An angle-dependent inverse-square term in three dimensions

(a) In polar coordinates in three dimensions, let K = −∇² − 2/r + V(θ)/r² with V = −(1/2) cos θ (ħ²/2m = 1). Decide whether K is bounded below, and if so enclose its lowest energy E₀.
(b) As in (a), with V = −2 cos θ.
(c) As in (a), with V = −9 cos θ.

Bounds are rounded outwards (lower ones down, upper ones up). Gaps and percentages come from the rounded numbers as printed.

(a) Let Λ be the lowest level of the angular operator H = L² + V. The radial problem has Λ/r², so by Hardy's inequality K is bounded below if Λ > −1/4, and not if Λ < −1/4. The ground state of H has no node, so work among functions of θ alone. The angular Laplacian is Δψ = ψ″ + ψ′ cot θ, with weight sin θ. With c = cos θ ∈ [−1, 1], V = −c/2.

For real W(θ), integrating ‖ψ′ + Wψ‖² by parts gives H = A†A + U, with A = d/dθ + W and U = V + div W − W², where div W = W′ + W cot θ. As A†A ≥ 0, Λ ≥ inf U, and a number lies under U if the difference can be written with no negative term. With W = a sin θ, U = a²c² + (2a − 1/2)c − a², and inf U is largest near a = 0.237. For W = (1/4) sin θ,
  div W = c/2 and W² = 1/16 − c²/16
  U = c²/16 − 1/16
  U + 1/16 = c²/16 ≥ 0
so Λ ≥ −1/16 > −0.063.

Take ψ = 1 + c/4, so that ψ′ = −(1/4) sin θ. Averaging over the normalized measure, ⟨cⁿ⁺²⟩/⟨cⁿ⟩ = (n + 1)/(n + 3) and odd moments vanish, so ⟨c²⟩ = 1/3. Then
  norm = ⟨c²/16 + c/2 + 1⟩ = 1/48 + 1 = 49/48
  kinetic = ⟨−c²/16 + 1/16⟩ = −1/48 + 1/16 = 1/24
  potential = ⟨−c³/32 − c²/4 − c/2⟩ = −1/12
and Λ ≤ (1/24 − 1/12)/(49/48) = −2/49 < −0.040.

So K is bounded below. Its Friedrichs extension has E₀ = −4/(1 + 2√(Λ + 1/4))², which increases with Λ: E₀ ≥ −4/(1 + 2√(3/16))² = −4/(1 + √3/2)² > −1.149 and E₀ ≤ −4/(1 + 2√(41/196))² = −4/(1 + √41/7)² < −1.091.

So −1.149 ≤ E₀ ≤ −1.091, a gap of 5.3% of the binding energy. Numerically (uncertified) E₀ ≈ −1.0916. On the same scale the lower bound misses it by 5.3%, and the upper by 0.055%.

(b) With c = cos θ ∈ [−1, 1], V = −2c.

With W = (bc + a) sin θ, U = b²c⁴ + 2abc³ + (a² − b² + 3b)c² + (−2ab + 2a − 2)c − a² − b, and inf U is largest near a = 0.843 and b = −0.135. For W = (17/20 − 23c/160) sin θ,
  div W = −69c²/160 + 17c/10 + 23/160 and W² = −529c⁴/25600 + 391c³/1600 − 17967c²/25600 − 391c/1600 + 289/400
  U = 529c⁴/25600 − 391c³/1600 + 6927c²/25600 − 89c/1600 − 463/800
  U + 47/80 = (1 − c)[(225/3584)(c − 28/75)² + c²(28839/179200 − 529c/25600)] ≥ 0
so Λ ≥ −47/80 = −0.5875.

Take ψ = 1 + 7c/8 + c²/4, so that ψ′ = (−c/2 − 7/8) sin θ. Averaging over the normalized measure, ⟨cⁿ⁺²⟩/⟨cⁿ⟩ = (n + 1)/(n + 3) and odd moments vanish, so ⟨c²⟩ = 1/3 and ⟨c⁴⟩ = 1/5. Then
  norm = ⟨c⁴/16 + 7c³/16 + 81c²/64 + 7c/4 + 1⟩ = 1/80 + 27/64 + 1 = 459/320
  kinetic = ⟨−c⁴/4 − 7c³/8 − 33c²/64 + 7c/8 + 49/64⟩ = −1/20 − 11/64 + 49/64 = 87/160
  potential = ⟨−c⁵/8 − 7c⁴/8 − 81c³/32 − 7c²/2 − 2c⟩ = −7/40 − 7/6 = −161/120
and Λ ≤ (87/160 − 161/120)/(459/320) = −766/1377 < −0.5562.

So −0.5875 ≤ Λ ≤ −0.5562, a gap of 10% of Λ's distance from the Hardy limit (0.307). Numerically (uncertified) Λ ≈ −0.55729. On the same scale the lower bound misses it by 9.8%, and the upper by 0.36%. As Λ < −1/4, K is unbounded below: shrinking a state sends its energy to −∞.

(c) With c = cos θ ∈ [−1, 1], V = −9c.

With W = a sin θ, U = a²c² + (2a − 9)c − a², and inf U is largest near a = 1.86. For W = (9/5) sin θ,
  div W = 18c/5 and W² = 81/25 − 81c²/25
  U = 81c²/25 − 27c/5 − 81/25
  U + 11/2 = 81c²/25 − 27c/5 + 113/50 = (81/25)(c − 5/6)² + 1/100 ≥ 0
so Λ ≥ −11/2 = −5.5.

Take ψ = 1 + 3c + 2c², so that ψ′ = (−4c − 3) sin θ. Averaging over the normalized measure, ⟨cⁿ⁺²⟩/⟨cⁿ⟩ = (n + 1)/(n + 3) and odd moments vanish, so ⟨c²⟩ = 1/3 and ⟨c⁴⟩ = 1/5. Then
  norm = ⟨4c⁴ + 12c³ + 13c² + 6c + 1⟩ = 4/5 + 13/3 + 1 = 92/15
  kinetic = ⟨−16c⁴ − 24c³ + 7c² + 24c + 9⟩ = −16/5 + 7/3 + 9 = 122/15
  potential = ⟨−36c⁵ − 108c⁴ − 117c³ − 54c² − 9c⟩ = −108/5 − 18 = −198/5
and Λ ≤ (122/15 − 198/5)/(92/15) = −118/23 < −5.13.

So −5.50 ≤ Λ ≤ −5.13, a gap of 7.4% of Λ's distance from the Hardy limit (5.03). Numerically (uncertified) Λ ≈ −5.276. On the same scale the lower bound misses it by 4.5%, and the upper by 2.9%. As Λ < −1/4, K is unbounded below: shrinking a state sends its energy to −∞.